Vibrational levels v = 0 to 4 of ²⁴Mg¹²⁰Sn

The ³Σ⁻ state of ²⁴Mg¹²⁰Sn, not rotating and with electron spin ignored, is modelled in cm⁻¹ on the whole line by

H = −1.653 d²/dx² + V, V = 7400y² + 600y³ − 400y⁴ − 700y⁵ + 200y⁶, y = 1 − e⁻ˣ < 1.

Here x = 1.4(r − 2.769) for a bond length r in Å, and the reduced mass 19.987 u gives the kinetic coefficient K = 1.653. V was fitted to CCSD(T)/def2-TZVPP energies from 2.48 to 3.34 Å (rms error 1 cm⁻¹ about its unrounded minimum) and made to keep a single well outside that range; the rounded numbers define H.

Enclose the eigenvalues E₀ < … < E₄. Could a single Morse curve have these 5 levels? All claims are about this model, not about experiment.

Bounds, including derived ones and any figure marked "at least", are rounded outwards (lower ones down, upper ones up). Unless stated otherwise, widths and differences come from the printed numbers.

A lower bound on E₄ from a trial function needs one on E₅ first. The Morse curve M = 7080(y + 0.001)² − 1 lies under V, since V − M ≈ 0.9929 − 14.16y + 320y² + 600y³ − 400y⁴ − 700y⁵ + 200y⁶ is never negative for y ≤ 1 (Sturm's theorem). Its levels, 216.5794(v + ½) − 1.653(v + ½)² − 1, are lower bounds by the min–max principle: E₀ ≥ 106.8, E₁ ≥ 320.1, E₂ ≥ 530.1, E₃ ≥ 736.7, E₄ ≥ 940.1 and E₅ ≥ 1140.1.

As trial functions take φ_v = exp(−(66.4 − v)x − 66.7e⁻ˣ) L_v^(132.8 − 2v)(133.4e⁻ˣ), with L a Laguerre polynomial. They are the eigenfunctions of a Morse curve close to 7354(y + 0.003)², and their mean energies ε and variances σ² are rational. Kato's inequalities, ε − σ²/(β − ε) ≤ E_v ≤ ε + σ²/(ε − α) for E_(v−1) ≤ α < ε < β ≤ E_(v+1), pass each level's best bound so far to its neighbour. Going down, the first step is 962.6609 − 25.658/(1140.1 − 962.6609) for E₄. Going up from E₀ ≤ 110.183, the first step is 328.1299 + 15.08/217.9469 for E₁.

v | ε | σ² | lower | upper
0 | 110.1825 | 8.101 | 110.145 | 110.183
1 | 328.1299 | 15.08 | 328.059 | 328.200
2 | 542.8756 | 12.87 | 542.814 | 542.936
3 | 754.3940 | 13.82 | 754.327 | 754.460
4 | 962.6609 | 25.658 | 962.516 | 962.785

Lehmann's method uses all functions at once: if (H − λ)(H − 1140.1) is negative on a j-dimensional space, at least j levels lie between λ and 1140.1, and as at most 5 lie below that, E_(5−j) > λ. Take exp(−(62.4 + k)x − 66.7e⁻ˣ) for k = 0, …, N − 1, which span φ₀ to φ₄ at N = 5. With Ritz values from above, the widths, in parts per million of the fundamental (218.0 cm⁻¹), are as follows. The first row is the table above, and the others are taken before rounding. Only the first row's time includes optimizing the exponents.

functions | E₀ | E₁ | E₂ | E₃ | E₄ | time
one each | 170 | 650 | 560 | 610 | 1200 | 500 ms
N = 5 | 0.15 | 6.0 | 42 | 130 | 590 | 8 ms
N = 9 | <0.001 | <0.001 | <0.001 | <0.001 | 2.2 | 10 ms
N = 13 | <0.001 | <0.001 | <0.001 | <0.001 | <0.001 | 10 ms

Combining the same 5 functions divides the width by 1100 for E₀, and by 2.0 for E₄. For v = 1 and 2, ε is provably below E_v (by up to 0.0086), so the mean alone would have been a false upper bound. The best of these enclosures for ²⁴Mg¹²⁰Sn, rounded outwards, are:

v | E_v | E_v − 2E_(v−1) + E_(v−2)
0 | [110.14862, 110.14863] | –
1 | [328.13403, 328.13404] | –
2 | [542.88418, 542.88419] | [−3.23528, −3.23524]
3 | [754.38347, 754.38348] | [−3.25088, −3.25084]
4 | [962.61585, 962.61586] | [−3.26693, −3.26689]

A Morse spectrum has equal second differences, so these levels are not one. Extrapolating it from the lowest three gives 6E₂ − 8E₁ + 3E₀ for v = 4. That lies in [962.67862, 962.67879], and is too high by at least 0.062 cm⁻¹.

Gaps and ratios use the printed bounds unless stated. Intermediate decimals and uncertified values are each rounded from full precision.